Closed-form bounds for a benzenoid C₃₀H₁₆ hydrocarbon of eight rings in the Hubbard model

The molecule is C₃₀H₁₆, with the SMILES c1cc2ccc3c4ccccc4c4c5cccc6cccc(c7cc(c1)c2c3c74)c65. Its 30 carbons, numbered in that order, have one π orbital each, and the 37 bonds are 1–2–…–26, 27–28–29, 1–26, 3–27, 6–28, 7–12, 13–29, 14–30, 18–30, 22–30, 23–29 and 25–27. The Hamiltonian is H = −t Σ hᵢⱼ + U Σ nᵢ↑nᵢ↓, where hᵢⱼ = Σσ (c†ᵢσ cⱼσ + h.c.) hops along a bond. Here t = 1 and U = 6, so energies are in units of t.

We bracket E₀, the lowest energy of this finite lattice model with 30 π electrons, from the bond graph and its spectrum. Working figures are rounded, while bounds come from interval arithmetic.

Bounds are rounded outwards (lower ones down, upper ones up), and working figures to the nearest. Gaps and percentages come from the printed bounds, and a percentage after “at least” is rounded down.

The graph is bipartite, with the 15 atoms 1, 3, 5, 7, 9, 11, 13, 15, 17, 19, 21, 23, 25, 28 and 30 on one sublattice and 15 on the other, so by Lieb's theorem the ground state has spin 0. Its adjacency matrix A has no zero eigenvalues, and the eigenvalues are ±x, where y = x² solves y¹⁵ − 37y¹⁴ + 608y¹³ − … − 729 = 0. So x = 2.6826, 2.3772, 2.2249, 1.9015, 1.7574, 1.7321, 1.4595, 1.2794, 1.2256, 1 (three times), 0.7945, 0.7330 and 0.2467. Dropping the repulsion gives E₀ ≥ −2Σx ≥ −42.829.

At half filling the repulsion equals 3Σ(nᵢ − 1)². Shared equally among each atom's bonds, it leaves 37 dimers, whose lowest states are singlets at w/2 − √(w²/4 + 4), with w the mean of 6/degree over the two ends.

degrees | bonds | w | energy ≥
2 and 2 | 10 | 3 | −1.0000
2 and 3 | 12 | 5/2 | −1.1085
3 and 3 | 15 | 2 | −1.2361

These add up to −41.8435. Give each atom all of its repulsion and half of each hop. Its d neighbours act as one orbital with hopping √d/2, so that star's lowest energy is 1.5 − √(2.25 + d). With 16 of degree 2 and 14 of degree 3, E₀ ≥ −16×0.5616 − 14×0.7913 = −20.0638.

Langer and Mattis's bound splits H − 45 by spin, into two copies of Tσ + 1.5Σsᵢ(nᵢσ − ½), where Tσ is one spin's hopping and sᵢ = 2nᵢ,−σ − 1 = ±1 is conserved. With s the diagonal matrix of those signs, each is at least −½tr√(A² + 2.25 − 1.5(As + sA)). Changing sign on one sublattice reverses only the last term, so by concavity it can be dropped:
E₀ ≥ 45 − tr√(A² + 2.25) ≈ 45 − 2(3.0735 + 2.8109 + 2.6833 + 2.4219 + 2.3105 + 2.2913 + 2.0929 + 1.9715 + 1.9370 + 3×1.8028 + 1.6974 + 1.6695 + 1.5202) = −18.7766, and the certified bound is E₀ ≥ −18.777.

For upper bounds, let the two spins fill the negative levels of −A with opposite staggered potentials ±Δ. At Δ = 2.6, with ω = √(x² + Δ²), each eigenvalue ±x contributes −x²/ω to the hopping energy and Δ/ω to the total staggered moment.

x | eigenvalues | ω | x²/ω | Δ/ω
2.6826 | 2 | 3.7358 | 1.9263 | 0.6960
2.3772 | 2 | 3.5229 | 1.6041 | 0.7380
2.2249 | 2 | 3.4220 | 1.4466 | 0.7598
1.9015 | 2 | 3.2211 | 1.1225 | 0.8072
1.7574 | 2 | 3.1382 | 0.9841 | 0.8285
1.7321 | 2 | 3.1241 | 0.9603 | 0.8322
1.4595 | 2 | 2.9816 | 0.7144 | 0.8720
1.2794 | 2 | 2.8977 | 0.5649 | 0.8973
1.2256 | 2 | 2.8744 | 0.5226 | 0.9045
1.0000 | 6 | 2.7857 | 0.3590 | 0.9333
0.7945 | 2 | 2.7187 | 0.2322 | 0.9563
0.7330 | 2 | 2.7013 | 0.1989 | 0.9625
0.2467 | 2 | 2.6117 | 0.0233 | 0.9955

The hopping energy is −22.7544, and the moment per atom is m = 0.86998. Each atom's double occupancy is (1 − mᵢ²)/4, and uneven moments only lower the total, so this spin-density wave's repulsion is at most 45(1 − m²) ≈ 10.9411, and E₀ ≤ −11.813. A self-consistent unrestricted determinant reaches −11.835, with |n↑ − n↓| = 0.89 (1, 2, 4, 5, 8, 9, 10, 11, 15, 16, 17, 19, 20, 21, 24, 26), 0.85 (13, 27, 30) and 0.84 (3, 6, 7, 12, 14, 18, 22, 23, 25, 28, 29) on the atoms in brackets.

A product of singlets puts the six-electron ground state on the hexagons {1, 2, 3, 25, 26, 27}, {6, 7, 12, 13, 28, 29} and {14, 15, 16, 17, 18, 30} (at most −2.6485 each) and the two-electron one on 4–5, 8–9, 10–11, 19–20, 21–22 and 23–24 (3 − √13 = −0.60555 each). The other 13 bonds average to zero, so E₀ ≤ −11.578.

With the unrestricted determinant, −18.777 ≤ E₀ ≤ −11.835, a gap of 59% of that state's binding energy from separate atoms. A matrix-product state of bond dimension 200 reaches −14.683, so at least 41% of that gap is on the upper side. Redoing the closed-form constructions at other U, with Δ retuned (to 0, the free determinant, for U ≤ 2), gives:

U | E₀ ≥ | ≤ spin-density wave | ≤ product of singlets | gap to the best of these
0.5 | −39.307 | −39.078 | −32.418 | 0.59%
1 | −36.205 | −35.328 | −29.172 | 2.5%
2 | −31.025 | −27.828 | −23.644 | 11%
4 | −23.633 | −16.908 | −15.976 | 40%
8 | −15.427 | −9.022 | −8.977 | 71%
16 | −8.733 | −4.595 | −4.658 | 87%